An electron in a layer with image forces and an electric field: hypervirial bounds

In effective atomic units, H = −½ d²/dz² − 0.25/z + 0.01z acts in the 1D continuum region 0 < z < 10, with ψ = 0 on both walls. The 1/z term is the attraction to an image charge. The electric force is 0.01, towards the left wall. Use moments of the density to locate E, the second level, and its force on the wall at z = R = 10, meaning −∂E/∂R at fixed potential.

Bounds, including intermediate ones, are rounded outwards (lower ones down, upper ones up). Gaps come from the printed numbers.

With z = 10x and e = 200E, u = ψ obeys −u″ + Qu = eu, where Q = −5/x + 20x. Let ∫u² dx = 1 and w = u′(1)². For g(0) = 0, the commutator with g∂ + ∂g gives ⟨Dg⟩ = g(1)w, where Dg = ½g‴ + 2(e − Q)g′ − Q′g. So
  g = x: w = 2e + 5⟨1/x⟩ − 60⟨x⟩
  g = x²: w = 4e⟨x⟩ + 15 − 100⟨x²⟩
  g = x³: w = 6e⟨x²⟩ + 3 + 25⟨x⟩ − 140⟨x³⟩
  g = x⁴: w = 8e⟨x³⟩ + 12⟨x⟩ + 35⟨x²⟩ − 180⟨x⁴⟩
  g = x⁵: w = 10e⟨x⁴⟩ + 30⟨x²⟩ + 45⟨x³⟩ − 220⟨x⁵⟩
  g = x⁶: w = 12e⟨x⁵⟩ + 60⟨x³⟩ + 55⟨x⁴⟩ − 260⟨x⁶⟩
  g = x⁷: w = 14e⟨x⁶⟩ + 105⟨x⁴⟩ + 65⟨x⁵⟩ − 300⟨x⁷⟩
  g = x⁸: w = 16e⟨x⁷⟩ + 168⟨x⁵⟩ + 75⟨x⁶⟩ − 340⟨x⁸⟩
If Dg > 0 inside and g(1) ≤ 0, the two sides have opposite signs, so no level has that e. Dg is linear in e, so checking two energies excludes all between. The windows below are placed knowing the levels, from local-energy bounds.

g = −7x² + 45x³ − 109x⁴ + 129x⁵ − 76x⁶ + 18x⁷ has g(1) = 0 and
  x·Dg = e(−28x² + 270x³ − 872x⁴ + 1290x⁵ − 912x⁶ + 252x⁷) + 30x − 183x² + 755x³ − 5055x⁴ + 17330x⁵ − 27210x⁶ + 19760x⁷ − 5400x⁸.
At e = 11 that is 30x − 491x² + 3725x³ − 14647x⁴ + 31520x⁵ − 37242x⁶ + 22532x⁷ − 5400x⁸, which stays above 0.85x on 0 < x < 1, coming closest near x = 0.47.
At e = 17 that is 30x − 659x² + 5345x³ − 19879x⁴ + 39260x⁵ − 42714x⁶ + 24044x⁷ − 5400x⁸, which stays above 0.2x on 0 < x < 1, coming closest near x = 0.76.
This excludes 11 ≤ e ≤ 17.

g = x − 164x² + 1150x³ − 3035x⁴ + 3814x⁵ − 2317x⁶ + 551x⁷ has g(1) = 0 and
  x·Dg = e(2x − 656x² + 6900x³ − 24280x⁴ + 38140x⁵ − 27804x⁶ + 7714x⁷) + 5 + 990x − 7730x² + 24595x³ − 128390x⁴ + 476720x⁵ − 803265x⁶ + 602420x⁷ − 165300x⁸.
At e = 20 that is 5 + 1030x − 20850x² + 162595x³ − 613990x⁴ + 1239520x⁵ − 1359345x⁶ + 756700x⁷ − 165300x⁸, which stays above 4.9 on 0 < x < 1, coming closest near x = 0.
At e = 25 that is 5 + 1040x − 24130x² + 197095x³ − 735390x⁴ + 1430220x⁵ − 1498365x⁶ + 795270x⁷ − 165300x⁸, which stays above 0.38 on 0 < x < 1, coming closest near x = 0.61.
This excludes 20 ≤ e ≤ 25.

g = −12x² + 117x³ − 341x⁴ + 1933x⁶ − 4323x⁷ + 4369x⁸ − 2178x⁹ + 435x¹⁰ has g(1) = 0 and
  x·Dg = e(−48x² + 702x³ − 2728x⁴ + 23196x⁶ − 60522x⁷ + 69904x⁸ − 39204x⁹ + 8700x¹⁰) + 171x − 1167x² − 10735x³ + 99600x⁴ − 286220x⁵ + 452997x⁶ − 723761x⁷ + 1268370x⁸ − 1444135x⁹ + 827640x¹⁰ − 182700x¹¹.
At e = 48 that is 171x − 3471x² + 22961x³ − 31344x⁴ − 286220x⁵ + 1566405x⁶ − 3628817x⁷ + 4623762x⁸ − 3325927x⁹ + 1245240x¹⁰ − 182700x¹¹, which stays above 0.39x on 0 < x < 1, coming closest near x = 0.14.
At e = 49 that is 171x − 3519x² + 23663x³ − 34072x⁴ − 286220x⁵ + 1589601x⁶ − 3689339x⁷ + 4693666x⁸ − 3365131x⁹ + 1253940x¹⁰ − 182700x¹¹, which stays above 0.7x on 0 < x < 1, coming closest near x = 0.13.
This excludes 48 ≤ e ≤ 49.

Local-energy bounds show that the second level is the only one between e = 25 and 48, with the next Δ ≈ 47.4 higher. For each degree of g, linear programs extend chains of excluded windows inwards from those two values until the steps become small, each aimed part of the way to the known level and checked exactly. On what is left, any g with g(1) = 1 puts w between the extremes of Dg.
degree | new windows | e ≥ | e ≤ | gap/Δ | w ≥ | w ≤ | seconds
4 | 0 | 25 | 48 | 0.49 | 33 | 90 | 0.06
6 | 0 | 25 | 48 | 0.49 | 34 | 84 | 0.09
8 | 5 | 30 | 48 | 0.38 | 45 | 83 | 0.2
10 | 10 | 32.3 | 39.1 | 0.14 | 48 | 64 | 0.4
12 | 14 | 33.1 | 35.2 | 0.044 | 50.6 | 55.0 | 0.7
14 | 13 | 33.4 | 34.6 | 0.025 | 51.2 | 53.5 | 0.7
16 | 11 | 33.58 | 34.27 | 0.015 | 51.5 | 53.0 | 0.8
The best of these give 0.1679 ≤ E ≤ 0.1714, and the force w/(2R³) = w/2000 lies between 0.02575 and 0.02650.

The eigenfunction has e ≈ 33.78, ⟨1/x⟩ ≈ 3.206, ⟨x⟩ ≈ 0.5278 and ⟨x²⟩ ≈ 0.3439 (uncertified), so the first relation reads w ≈ 67.56 + 16.03 − 31.67 ≈ 51.9.